Exactly solvable pieces for the spin-2 Heisenberg model on a modulated simple cubic lattice, J = (1/2, 1, −1, −1/4)

Spins 2 sit on an infinite simple cubic lattice with a periodic pattern of couplings. Its 3D cell has four sites (A1, A2, B, C), and B(0,−1,−1) is B shifted by (0,−1,−1) cells. Each cell's twelve bonds form four symmetry classes:
class 1, J₁ = 1/2: A1–B, A1–B(0,−1,−1), A2–B, A2–B(−1,−1,0) (making sheets)
class 2, J₂ = 1: A1–C, A1–C(1,1,0), A2–C, A2–C(0,1,1) (making sheets)
class 3, J₃ = −1: A1–A2(1,0,0), A1–A2(0,0,−1) (making chains)
class 4, J₄ = −1/4: B–C(0,1,0), B–C(1,1,1) (making chains)
H = Σ J Sᵢ·Sⱼ counts each bond once, with ħ = 1. Bound the ground-state energy per site, e.

Decimal bounds are rounded outwards (lower ones down, upper ones up). Gaps and percentages come from the printed numbers.

Let cₖ be the mean of ⟨S·S⟩ over class k. The classes have 1, 1, 1/2 and 1/2 bonds per site, so e = (1/2)c₁ + c₂ − (1/2)c₃ − (1/8)c₄. An operator inequality on a small piece, averaged over its symmetry copies, constrains c₁, c₂, c₃ and c₄ in any state. Minimizing e under such constraints gives a lower bound. A piece's sites are numbered as listed, and a sum of spins shares its letter with its quantum number.

Single bonds allow −6 ≤ c₁, c₂, c₃, c₄ ≤ 4, so e ≥ −23/2, with the optimum c = (−6, −6, 4, 4).

Stars.
(a) On the four-arm star {B, A1, A2, A1(0,1,1), A2(1,1,0)}, K = S₂+S₃+S₄+S₅ and T = S₁+K give S₁·K = (1/2)T(T+1) − (1/2)K(K+1) − 3, with minimum −18 at (K, T) = (8, 6) (next −16 at (7, 5), then −14 at (6, 4)). Its four bonds of class 1 give 4c₁ ≥ −18, which the last optimum's −24 violates.
(b) The four-arm star {C, A1, A2, A1(−1,−1,0), A2(0,−1,−1)} has the levels of (a). Its four bonds of class 2 give 4c₂ ≥ −18, which the last optimum's −24 violates.
By c₃ ≤ 4, c₄ ≤ 4, (a) and (b), e = (1/2)(−c₃) + (1/8)(−c₄) + (1/8)(4c₁) + (1/4)(4c₂) ≥ −2 − 1/2 − 9/4 − 9/2 = −37/4, now at c = (−9/2, −9/2, 4, 4).

Complete multipartite pieces.
(c) On the square {A1, A2, B, C} (opposite corners first), K = S₁+S₂, L = S₃+S₄ and T = K+L give K·L = (1/2)T(T+1) − (1/2)L(L+1) − (1/2)K(K+1), with minimum −20 at (K, L, T) = (4, 4, 0) (next −19 at (4, 4, 1)). Its bonds 1–3, 2–3 (class 1) and 1–4, 2–4 (class 2) give 2c₁ + 2c₂ ≥ −20, which the last optimum's −18 satisfies.
They gain nothing, as c = (−9/2, −9/2, 4, 4) still satisfies both inequalities kept for these pieces. The other is c₁ + c₂ + c₃ + c₄ ≥ −20, from equal weights on the square {A1, B(1,0,0), A2(1,0,0), C(1,1,0)} (opposite corners first).

Trial states give upper bounds.
Put B and C down and A1 and A2 up in every cell. Then 4 of 4, 4 of 4, 0 of 2 and 0 of 2 bonds are antiparallel, so c = (−4, −4, 4, 4) and e ≤ −17/2 = −8.5.
On each antiparallel bond, with i up and j down, now apply exp(−2iθ SˣᵢSʸⱼ), and write s = sin θ, u = cos θ. These gates commute, and a partner of spin S shortens a site's mean spin by u^(2S). Summing 2S over a site's partners gives m = 16. With g = uᵐ⁻¹, a gated bond's ⟨S·S⟩ is multiplied by gᵢgⱼ + s(gᵢ + gⱼ), and any other's by u^(2S) for each partner that its ends don't share:
  c₁ = −4u³⁰ − 8su¹⁵
  c₂ = −4u³⁰ − 8su¹⁵
  c₃ = 4u³²
  c₄ = 4u³²
At s = 0.05, c ≈ (−4.24516, −4.24516, 3.84297, 3.84297) and e ≤ −8.7695.

Each row keeps the pieces above it, except in the last column. Gaps run from the exact fractions above to the −8.7695 of the gated state, relative to its magnitude.
pieces added | inequalities kept for these pieces (the strongest for each left side) | e ≥ | gap | e ≥ from these and single bonds
single bonds | 8 | −11.5000 | 31% | −11.5000
stars | 25 | −9.2500 | 5.5% | −9.2500
complete multipartite pieces | 2 | −9.2500 | 5.5% | −10.5000
The last column also rests on:
  for complete multipartite pieces, e = (1/2)c₂ + (1/2)(−c₃) + (1/8)(−c₄) + (1/4)(2c₁ + 2c₂) ≥ −3 − 2 − 1/2 − 5 = −21/2
Of the inequalities kept in all rows together, 23 aren't printed above, as no bound in the table needs them.

So −9.2500 ≤ e ≤ −8.7695. The gated state leaves slack 0.1570 in c₃ ≤ 4, 0.1570 in c₄ ≤ 4, 1.0194 in (a) and 1.0194 in (b). Multiplied by 1/2, 1/8, 1/8 and 1/4, that is 16%, 4%, 27% and 53% of the gap of 0.4805. With e ≤ −8.7695, single bonds and the lettered inequalities force −4.500 ≤ c₁ ≤ −3.539; −4.500 ≤ c₂ ≤ −4.019; c₃ ≥ 3.039; c₄ ≥ 0.156. Separable pairs have c₂ ≥ −4, so there are entangled bonds in class 2.